The cost of spin 5/2 in Mn²⁰⁺

In atomic units and in the continuum, five electrons around a fixed charge 25 have H = Σ (pᵢ²/2 − 25/rᵢ) + Σ 1/rᵢⱼ, with ten pairs. E is the lowest energy, and E′ the lowest with 5 spins up and 0 down (total spin 5/2). Bound Δ = E′ − E.

Final and intermediate bounds are rounded outwards (lower ones down, upper ones up), with their coefficients rounded in the safe direction. Percentages come from the printed numbers.

1. Bare shells. Each spin has n² places at −625/(2n²). Freely filled, the shells hold 2, 3. At spin 5/2 they hold 1, 4 up. Without repulsion,
E ≥ −(625/2)·(2 + 3/4) = −6875/8 ≥ −859.4,
E′ ≥ −(625/2)·(1 + 4/4) = −625.

2. Screened shells. Let v = δ/(e^(δr) − 1). Lowering the centrifugal 1/r² to v² + δv makes −25v solvable (Eckart), with levels −(25/n − nδ/2)²/2 for all ℓ < n. Once n²δ ≥ 50 a level counts as 0, which is higher. The two fillings give at least
S = −(25 − δ/2)² − (3/2)(25/2 − δ)² = −6875/8 + 125δ/2 − 7δ²/4;
S′ = −(1/2)(25 − δ/2)² − 2(25/2 − δ)² = −625 + 125δ/2 − 17δ²/8.
A cloud with potential Q(1/r − v) turns p²/2 − 25/r into Q/25 of the screened operator plus 1 − Q/25 of the bare one, and each is filled separately.

3. Onsager's inequality. The kernel (1 − e^(−μr))/r < 1/r is positive definite, and completing its square about a potential u(r)/r with u(0) = 0 gives Σ 1/rᵢⱼ ≥ Σ u(rᵢ)/rᵢ − ½∫(u′² + u″²/μ²)dr − 5μ/2. For u = Q(1 − rv) the integral term is Q²(δ + δ³/(5μ²))(15 − π²)/36, and (15 − π²)/36 < 1/7. Here and below, the rows show each energy's best Q from a scan of integers, and one other.
Q = 2, μ = 0.45δ: E ≥ (2/25)S − (23/25)·859.4 − (4/7 + 4/(35·0.45²) + 5·0.45/2)δ ≥ −859.4 + 2.739δ − 0.14δ², at least −846.1 for δ = 9.8.
Q = 5, μ = 0.83δ: E ≥ (1/5)S − (4/5)·859.4 − (25/7 + 25/(35·0.83²) + 5·0.83/2)δ ≥ −859.4 + 5.816δ − 0.35δ², at least −835.3 for δ = 8.3.
Q = 2, μ = 0.45δ: E′ ≥ (2/25)S′ − (23/25)·625 − (4/7 + 4/(35·0.45²) + 5·0.45/2)δ ≥ −625 + 2.739δ − 0.17δ², at least −614.0 for δ = 8.1.
Q = 5, μ = 0.83δ: E′ ≥ (1/5)S′ − (4/5)·625 − (25/7 + 25/(35·0.83²) + 5·0.83/2)δ ≥ −625 + 5.816δ − 0.425δ², at least −605.2 for δ = 6.8.

4. Trial states. For this bound, take the fillings 1s² 2p³ and 1s¹ 2p³ 2s¹, which needn't be the atom's own. Average over determinants and drop exchange. By Newton's theorem each pair repels by at most ⟨1/r⟩ of its later member, so each subshell sees a point charge Z* and can be hydrogenic. Within a nodeless one there is a further factor 1 − C(4n, 2n)/16ⁿ, at most 5/8 for 1s and 0.73 for 2p. Some combination of hydrogenic 1s and 2s is orthogonal to the 1s already chosen, and serves as 2s with energy at most −Z*²/8.
1s²: Z* = 25 − 5/16 = 24.6875, energy −2·24.6875²/2 ≤ −609.4
2p³: Z* = 25 − 2 − 0.73 = 22.27, energy −3·22.27²/8 ≤ −185.9
The sum gives E ≤ −795.3.
1s¹ (1↑, 0↓): Z* = 25, energy −25²/2 = −312.5
2p³ (3↑, 0↓): Z* = 25 − 1 − 0.73 = 23.27, energy −3·23.27²/8 ≤ −203.0
2s¹ (1↑, 0↓): Z* = 25 − 4 = 21, energy −21²/8 ≤ −55.1
The sum gives E′ ≤ −570.6.

Result: Δ ≥ 795.3 − 605.2 = 190.1 and Δ ≤ 835.3 − 570.6 = 264.7. So the ground state of Mn²⁰⁺ has spin at most 3/2. The bare shells already prove this, with Δ ≥ 170.3. The interval from 190.1 to 264.7 is 31.8% as wide as the bare value of Δ, which step 1 puts at 859.4 − 625 = 234.4. A numerical mean field gives −802.7 and −582.5, so Δ ≈ 220.2 (uncertified).

Second case. The cost of spin 5/2 in Se²⁹⁺. Five electrons around a fixed charge 34 have H = Σ (pᵢ²/2 − 34/rᵢ) + Σ 1/rᵢⱼ, with ten pairs.

1. Bare shells. Each spin has n² places at −578/n². Freely filled, the shells hold 2, 3. At spin 5/2 they hold 1, 4 up. Without repulsion,
E ≥ −578·(2 + 3/4) = −1589.5,
E′ ≥ −578·(1 + 4/4) = −1156.

2. Screened shells. The two fillings give at least
S = −(34 − δ/2)² − (3/2)(17 − δ)² = −3179/2 + 85δ − 7δ²/4;
S′ = −(1/2)(34 − δ/2)² − 2(17 − δ)² = −1156 + 85δ − 17δ²/8.

3. Onsager's inequality. The kernel (1 − e^(−μr))/r < 1/r is positive definite, and completing its square about a potential u(r)/r with u(0) = 0 gives Σ 1/rᵢⱼ ≥ Σ u(rᵢ)/rᵢ − ½∫(u′² + u″²/μ²)dr − 5μ/2.
Q = 2, μ = 0.45δ: E ≥ (1/17)S − (16/17)·1589.5 − (4/7 + 4/(35·0.45²) + 5·0.45/2)δ ≥ −1589.5 + 2.739δ − 0.1030δ², at least −1571.3 for δ = 13.
Q = 5, μ = 0.83δ: E ≥ (5/34)S − (29/34)·1589.5 − (25/7 + 25/(35·0.83²) + 5·0.83/2)δ ≥ −1589.5 + 5.816δ − 0.2574δ², at least −1556.7 for δ = 11.
Q = 2, μ = 0.45δ: E′ ≥ (1/17)S′ − (16/17)·1156 − (4/7 + 4/(35·0.45²) + 5·0.45/2)δ ≥ −1156 + 2.739δ − 0.125δ², at least −1141.0 for δ = 11.
Q = 5, μ = 0.83δ: E′ ≥ (5/34)S′ − (29/34)·1156 − (25/7 + 25/(35·0.83²) + 5·0.83/2)δ ≥ −1156 + 5.816δ − 0.3125δ², at least −1129.0 for δ = 9.3.

4. Trial states.
1s²: Z* = 34 − 5/16 = 33.6875, energy −2·33.6875²/2 ≤ −1134.8
2p³: Z* = 34 − 2 − 0.73 = 31.27, energy −3·31.27²/8 ≤ −366.6
The sum gives E ≤ −1501.4.
1s¹ (1↑, 0↓): Z* = 34, energy −34²/2 = −578
2p³ (3↑, 0↓): Z* = 34 − 1 − 0.73 = 32.27, energy −3·32.27²/8 ≤ −390.5
2s¹ (1↑, 0↓): Z* = 34 − 4 = 30, energy −30²/8 = −112.5
The sum gives E′ ≤ −1081.

Result: Δ ≥ 1501.4 − 1129.0 = 372.4 and Δ ≤ 1556.7 − 1081 = 475.7. So the ground state of Se²⁹⁺ has spin at most 3/2. The bare shells already prove this, with Δ ≥ 345.4. The interval from 372.4 to 475.7 is 23.8% as wide as the bare value of Δ, which step 1 puts at 1589.5 − 1156 = 433.5. A numerical mean field gives −1511.9 and −1097.7, so Δ ≈ 414.2 (uncertified).